Weighted clusters for the spin-1/2 XXZ model in a field on the kagome lattice, Δ = 2, h = 1.5

Spins 1/2 sit on the infinite kagome lattice (3.6.3.6). Its 2D cell has three sites (A1 to A3), and A2(0,1) is A2 shifted by (0,1) cells. Each cell's six bonds are equivalent, with J = 1: A1–A2, A1–A2(0,1), A1–A3, A1–A3(−1,1), A2–A3, A2–A3(−1,0).
H = Σ J (SˣᵢSˣⱼ + SʸᵢSʸⱼ + Δ SᶻᵢSᶻⱼ) − h Σ Sᶻᵢ counts each bond once, with Δ = 2, h = 1.5 and ħ = 1. Bound the ground-state energy per site, e.

Bounds are rounded outwards (lower ones down, upper ones up). Gaps and percentages come from the printed numbers.

Let t be the mean of ⟨SˣSˣ + SʸSʸ⟩ over the bonds, z that of ⟨SᶻSᶻ⟩ over the bonds and m that of ⟨Sᶻ⟩ over the sites. Then e = 2t + 4z − 1.5 m. Let each bond take the field 0.375 |J| from each end. One bond splits by its total Sᶻ, with levels −1, 0, 0.125, 0.875. Term by term, e ≥ −2 × 1 = −2.0000.

Any state bounds e from above. These repeat a unit along the given cell vectors, perhaps with commuting or disjoint gates on top, so that interval arithmetic can evaluate them on the infinite lattice.
optimized unit | repeated by | e ≤
three unentangled spins | (1,0) (0,1) | −0.5833
three spins with 6 commuting gates exp(−iθSᶻSᶻ), one a bond, in local axes | (1,0) (0,1) | −0.6926
two 12-site clusters | (2,−2) (1,3) | −0.6797
two 12-site clusters joined by one 4-site and four 3-site gates | (2,−2) (1,3) | −0.7054

For Anderson's cluster bound, spread one cell's total couplings, 6 for t, 12 for z and −4.5 for m, over the matching terms in a cluster, to make an operator W. Averaged over its symmetry copies, ⟨W⟩ = 3e in the ground state, so e ≥ λ/3 for its lowest eigenvalue λ. The weights can be tuned, and other terms added with weights that cancel over equivalent places, since neither changes that average. These are six of 45 clusters tried with tuned weights, each the best trade-off of bound and simplicity in its size range, except II, picked as a weaker contrast:
I, A1 with its four neighbours: A1, A2, A3, A2(0,1), A3(−1,1)
II, a hexagon: A1, A3, A2(1,0), A1(1,0), A3(0,1), A2(0,1)
III, a triangle with four of its six neighbours: A1, A2, A3, A1(1,−1), A3(−1,1), A2(1,0), A2(0,1)
IV, a triangle with its six neighbours: A1, A2, A3, A1(0,−1), A2(1,0), A2(0,1), A3(−1,0), A1(1,−1), A3(−1,1)
V, a hexagon with its six neighbours: A1, A3, A2(1,0), A1(1,0), A3(0,1), A2(0,1), A2, A1(0,1), A3(1,0), A1(1,−1), A2(1,1), A3(−1,1)
VI, a triangle with its six neighbours and five further sites: A1, A2, A3, A1(1,−1), A3(−1,1), A2(1,0), A2(0,1), A1(1,0), A3(0,1), A2(1,1), A1(0,−1), A3(−1,0), A1(0,1), A3(1,0)

The table has certified lower bounds on e, with the number of free weights in brackets. The gap is from a row's best bound to the best trial state's energy, relative to that energy's magnitude, 0.7054.
cluster | sites | bonds | equal weights | tuned weights | added pair terms | added three-site terms | gap | seconds
I | 5 | 6 | −0.9003 | −0.7795 (3) | none free | −0.7789 (4) | 10% | 0.2
II | 6 | 6 | −1.2853 | none free | none free | none free | 82% | 0.2
III | 7 | 9 | −0.8856 | −0.7645 (11) | −0.7639 (15) | −0.7556 (42) | 7.1% | 0.8
IV | 9 | 12 | −0.8398 | −0.7569 (5) | none free | −0.7458 (14) | 5.7% | 1
V | 12 | 18 | −0.8356 | −0.7447 (3) | −0.7446 (5) | −0.7434 (14) | 5.4% | 5
VI | 14 | 21 | −0.8345 | −0.7408 (29) | −0.7384 (83) | not run | 4.7% | 50
On VI, tuned weights close 73% of the gap from −0.8345 and added pair terms 1.9%. The 5 sites of I beat the 6 of II by 0.5064.

Number the sites of V from 1 to 12. Each row's terms share its weight evenly.
for | terms | equal weight | mean in a ground state of that W | tuned weight
t | 1–2, 1–6, 2–3, 3–4, 4–5, 5–6 | 2 | −0.204 | 2.73
t | 1–7, 1–12, 2–7, 2–10, 3–9, 3–10, 4–9, 4–11, 5–8, 5–11, 6–8, 6–12 | 4 | −0.052 | 3.27
z | 1–2, 1–6, 2–3, 3–4, 4–5, 5–6 | 4 | −0.193 | 5.236
z | 1–7, 1–12, 2–7, 2–10, 3–9, 3–10, 4–9, 4–11, 5–8, 5–11, 6–8, 6–12 | 8 | 0.001 | 6.764
m | 1, 2, 3, 4, 5, 6 | −2.25 | 0.020 | −3.614
m | 7, 8, 9, 10, 11, 12 | −2.25 | 0.480 | −0.886
Equal weights let z be −0.193 on 1–2 but 0.001 on the equivalent 1–7. Tuning gives these two terms the weights 0.87 and 0.56, and both means become −0.064 in a mixture of the tuned W's lowest states. For total Sᶻ = 0, 1, 2, 3, 4, W's lowest levels are −2.2294, −2.2313, −2.2339, −2.2336, −1.6439, and no other sector goes below the least of them. With these rounded weights, interval Cholesky factorization proves W ≥ −2.2340, so e ≥ −0.7447.

The best lower bound is the table's entry for VI with added pair terms, whose certificate isn't printed. So −0.7384 ≤ e ≤ −0.7054, which is 0.1221 to 0.1551 below the unentangled state's −0.5833. Diagonalizing 12 sites with periods (2,−2) (1,1) gives an uncertified −0.7346.
uncertified mean | optimum of cluster VI | best trial state | difference × coefficient in e
t | −0.1185 | −0.0991 | 0.0388
z | −0.0678 | −0.0643 | 0.0140
m | 0.1533 | 0.1667 | −0.0201
The last column adds up to 0.0327, which differs from cluster VI's gap of 0.0330 owing to rounding.

Retuning cluster V, without added terms, at other values of h gives these bounds, beside its uncertified means:
h | e ≥ | t | z | m
0 | −0.6308 | −0.15 | −0.08 | 0.00
0.5 | −0.6408 | −0.15 | −0.08 | 0.04
1 | −0.6750 | −0.14 | −0.08 | 0.09
2 | −0.8296 | −0.12 | −0.06 | 0.17
2.5 | −0.9173 | −0.12 | −0.06 | 0.18
3.5 | −1.1138 | −0.12 | −0.03 | 0.21
Used as a trial state at another h, the original ground state has energy e + (−m)(h − 1.5), which can't be below that row's bound. Since e ≤ −0.7054, h = 3.5 gives m ≤ (−1.1138 + 0.7054)/(−2) ≤ 0.205 and h = 0.5 gives m ≥ (−0.6408 + 0.7054)/1 ≥ 0.064.